Temple and Schur bounds for Cr₄ as a centred triangle

All 4 sites are Cr³⁺ (s = 3/2). H = Σ J Sᵢ·Sⱼ over 6 bonds (model values, cm⁻¹):
J = 22 on 2–3
J = 20 on 3–4
J = 10 on 1–2, 1–3, 1–4
J = 6 on 2–4
Bound E(S), the lowest energy of total spin S, and find the ground state's spin.

Bounds are rounded outwards (lower ones down, upper ones up), and the terms of Schur's sum are rounded up. Errors and differences come from the printed numbers.

With S(…) summing spins, H is H₀ = 6 S₂·S₄ + 20 S(2,4)·S₃ + 10 S₁·S(2,3,4) plus V = 2 S₂·S₃. If S(2,4) and S(2,3,4) have spins a and b, H₀ has Kambe's levels ε = −7 a(a+1) + 5 b(b+1) + 5 S(S+1) − 78.75. Also 2 S₂·S₃ ≥ −2×(3/2)×(3/2 + 1) = −7.5.

By Weyl, a sector's nth level is at least its nth ε − 7.5; ρ is this bound for n = 2. Its first Kambe state has ⟨H⟩ = η ≥ E, where each bond of V adds J × projection factors × the dot product of the groups it joins. V's squared elements w to other states follow from 6j symbols, and only nonzero ones are listed. Temple gives E ≥ η − Σw/(ρ − η) if η < ρ. The Schur complement gives E ≥ L if L < ρ and Σ w/(ε − 7.5 − L) ≤ η − L.

S = 0, 4 multiplets: (a, b) = (3, 3/2) at ε = −144, (2, 3/2) at −102, (1, 3/2) at −74, (0, 3/2) at −60.
  η = −144 + 2×(1/2)×(−6) = −150, and ρ = −109.5.
  To (2, 3/2) at −102: w = 2²×63/80 = 3.15
  Temple: E ≥ −150 − 3.15/40.5 ≥ −150.0778.
  Schur: L = −150.0777 works, as 3.15/40.5777 ≤ 0.07763 ≤ 0.0777.

S = 1, 9 multiplets: (a, b) = (3, 3/2) at ε = −134, (3, 5/2) at −109, (2, 1/2) at −107, (2, 3/2) at −92, …
  η = −134 + 2×(1/2)×(−6) = −140, and ρ = −116.5.
  To (2, 3/2) at −92: w = 2²×63/80 = 3.15
  Temple: E ≥ −140 − 3.15/23.5 ≥ −140.1341.
  Schur: L = −140.0777 works, as 3.15/40.5777 ≤ 0.07763 ≤ 0.0777.

Diagonalization certifies −150.070091 ≤ E(0) ≤ −150.070090. Errors from that upper end, relative to η − E ≈ −150 + 150.07009 = 0.07009, with Schur and Ritz keeping the lowest Kambe states exactly:
  Weyl: ≥ −151.5 (2040%)
  Temple: ≥ −150.0778 (11%)
  1 state: ≥ −150.0777 (11%), ≤ −150 (100%)
  2 states: ≥ −150.070109 (0.027%), ≤ −150.06989 (0.29%)
  3 states: ≥ −150.070091 (<0.01%), ≤ −150.070090 (<0.01%)
Second-order perturbation theory, −150 − 3.15/42 ≈ −150.0750, is too low by 7.0% of η − E.

For other spins Weyl gives E(2) ≥ −121.5 from (3, 3/2), E(3) ≥ −91.5 from (3, 3/2), E(4) ≥ −26.5 from (3, 5/2), and no less for the rest. So S = 0 is lowest, by between −140.0777 + 150.07009 = 9.99239 and −140 + 150.070091 = 10.070091 cm⁻¹.